An acceptor in a spherical valence band under uniaxial strain

The Luttinger parameters are γ₁ = 1 and γ₂ = γ₃ = 0.4. With spin-3/2 matrices J, in effective atomic units, H = p² − 0.4(p·J)² − 0.25J_z² − 1/r. Enclose E, the lowest level with F_z = L_z + J_z = 5/2 and odd parity, in the 3D continuum.

Bounds are rounded outwards (lower ones down, upper ones up). Gaps and percentages come from the printed numbers.

The bands' inverse masses are 0.2 and 1.8. At p = 0 the states J_z = 3/2, 1/2, −1/2, −3/2 have energies −0.5625, −0.0625, −0.0625 and −0.5625, so the lowest edge is E₀ = −0.5625. The kinetic energy is ½p·Gp for a 12×12 matrix G, whose symmetric choice has eigenvalues −0.6 (×4), 1.4 (×6) and 3 (×2). The momenta commute, so 0.8iε_abc J_c can be added to G_ab for free, which makes them 0.2 (×10) and 5 (×2).

The kinetic energy is at least 0.1p², and the sector's lowest Coulomb level has n = 2, so E ≥ −1/(2·0.2·2²) − 0.5625 ≥ −1.1875. From above, the trial function r e^(−λr) with nℓ, m, spin = 2p, 1, 3/2 has ⟨H⟩ = 0.58λ² − 0.5λ − 0.5625, and λ = 0.43 gives E ≤ −0.6702.

To prove E ≥ ε, show that H − ε has no negative eigenvalue. For a share t of the kinetic energy, write H − ε = [t(p² + λ²)/2 − 1/r] + W. The bracket is diagonal in the Sturmians, which are Coulomb functions with the common exponent λ and ⟨1/r⟩ = 1. Its entries are tλn − 1, with n = radial nodes + ℓ + 1, so only the first few are negative. W is a sum of squares ‖Xψ‖². Projecting each Xψ on a few Sturmians can only lower it, and leaves a finite matrix (Bazley–Fox).

Take t = 0.19, λ = 1.95 and ε = −0.9238, so that W = ½p·(G − 0.19)p + diag(0.0000625, 0.5000625, 0.5000625, 0.0000625). Drop the last term, which is positive. Let c₁ to c₆ be ψ's coefficients on (nℓ, m, spin) = (2p, 1, 3/2), (3p, 1, 3/2), (4p, 1, 3/2), (4f, 3, −1/2), (4f, 2, 1/2), (4f, 1, 3/2). The bracket is nonnegative on all others, and on these it gives
  −0.259c₁² + 0.1115c₂² + 0.482c₃² + 0.482c₄² + 0.482c₅² + 0.482c₆².
Projected on n ≤ 3, the term in p·(G − t)p adds
  1.577(c₁ + 0.002060c₂ − 0.3149c₃ + (45√3/91)c₄ − (45√2/91)c₅ + (9√15/91)c₆)²
  + 0.009743(c₂ + (√10/5)c₃ − (16√3/97)c₄ + (16√2/97)c₅ − 0.1278c₆)²
  + 0.004875(c₃)²
  + 0.02669(c₄ − 0.3690c₅ + 0.2021c₆)²
  + 0.01903(c₅ − 0.1268c₆)²
  + 0.01564(c₆)².
The sum has the diagonal 1.32, 0.121, 0.647, 1.67, 1.28, 0.731. Eliminating c₆ down to c₁ gives the pivots 0.731, 1.03, 0.881, 0.520, 0.121, 0.030. With no negative pivots, E ≥ −0.9238.

Now every square is projected on n ≤ N + 1 and ℓ ≤ max ℓ + 1. The upper bound is Rayleigh–Ritz's on n ≤ N, with its own λ, and both are checked in interval arithmetic.
N | max ℓ | functions | λ | t | lower | upper | gap/binding | seconds, given λ
2 | 1 | 1 | 1.9 | 0.19 | −0.92 | −0.670 | 1.3 | 0.1
3 | 2 | 2 | 1.6 | 0.19 | −0.821 | −0.670 | 0.78 | 0.09
4 | 3 | 6 | 1.5 | 0.19 | −0.777 | −0.731 | 0.24 | 0.1
6 | 5 | 18 | 1.5 | 0.17 | −0.7573 | −0.7525 | 0.025 | 0.1
8 | 6 | 34 | 1.5 | 0.17 | −0.75548 | −0.75432 | 0.0060 | 0.2
11 | 7 | 74 | 1.5 | 0.17 | −0.755123 | −0.754953 | 8.8e-4 | 0.1
15 | 8 | 122 | 2 | 0.096 | −0.755040 | −0.755006 | 1.8e-4 | 0.3
21 | 9 | 242 | 2.5 | 0.061 | −0.7550252 | −0.75502273 | 1.3e-5 | 0.5
29 | 11 | 442 | 3 | 0.042 | −0.75502366 | −0.755023456 | 1.1e-6 | 1
37 | 13 | 698 | 3 | 0.042 | −0.755023529 | −0.755023491 | 2.0e-7 | 3
The binding energy obeys 0.192523491 ≤ E₀ − E ≤ 0.192523529, and relative gaps use its lower end. The earlier lower bounds fall short of the best upper one by 225% (heaviest mass) and 88% (the worked projection).

Keeping only the lowest angular momenta, at N = 21 and the same λ, with t searched afresh:
max ℓ | its weight in ψ at N = 37 (uncertified) | lower | upper
1 | 0.6795 | −0.94 | −0.670
3 | 0.3045 | −0.768 | −0.7468
5 | 0.0154 | −0.75536 | −0.75467
7 | 5.5e-4 | −0.7550330 | −0.755012

The best Ritz function's moments (uncertified), with the first trial's in brackets, are ⟨1/r⟩ ≈ 0.533 (0.215), ⟨r⟩ ≈ 2.59 (5.81), ⟨p²⟩ ≈ 1.83 (0.185), ⟨J_z⟩ ≈ 1.29 (1.50) and ⟨J_z²⟩ ≈ 1.95 (2.25).

Varying the coefficient of J_z²:
coefficient of J_z² | E₀ | binding at least | at most
0 | 0 | 0.32864 | 0.32866
−0.125 | −9/32 | 0.24348 | 0.24350
−0.25 | −0.5625 | 0.19252 | 0.19253
−0.5 | −1.125 | 0.15135 | 0.15136
−1 | −2.25 | 0.13284 | 0.13285

The sector's lowest level of H + gJ_z² is concave in g, and its slope is the mean ⟨J_z²⟩. So the chords between lower bounds at ±g and E ≤ −0.755023491 enclose that mean.
g | lower at g | lower at −g | mean ≥ | ≤
0.07 | −0.622331413 | −0.895232775 | 1.89 | 2.01
0.007 | −0.741378949 | −0.768743303 | 1.949 | 1.960
0.0008 | −0.753460300 | −0.756587741 | 1.9539 | 1.9554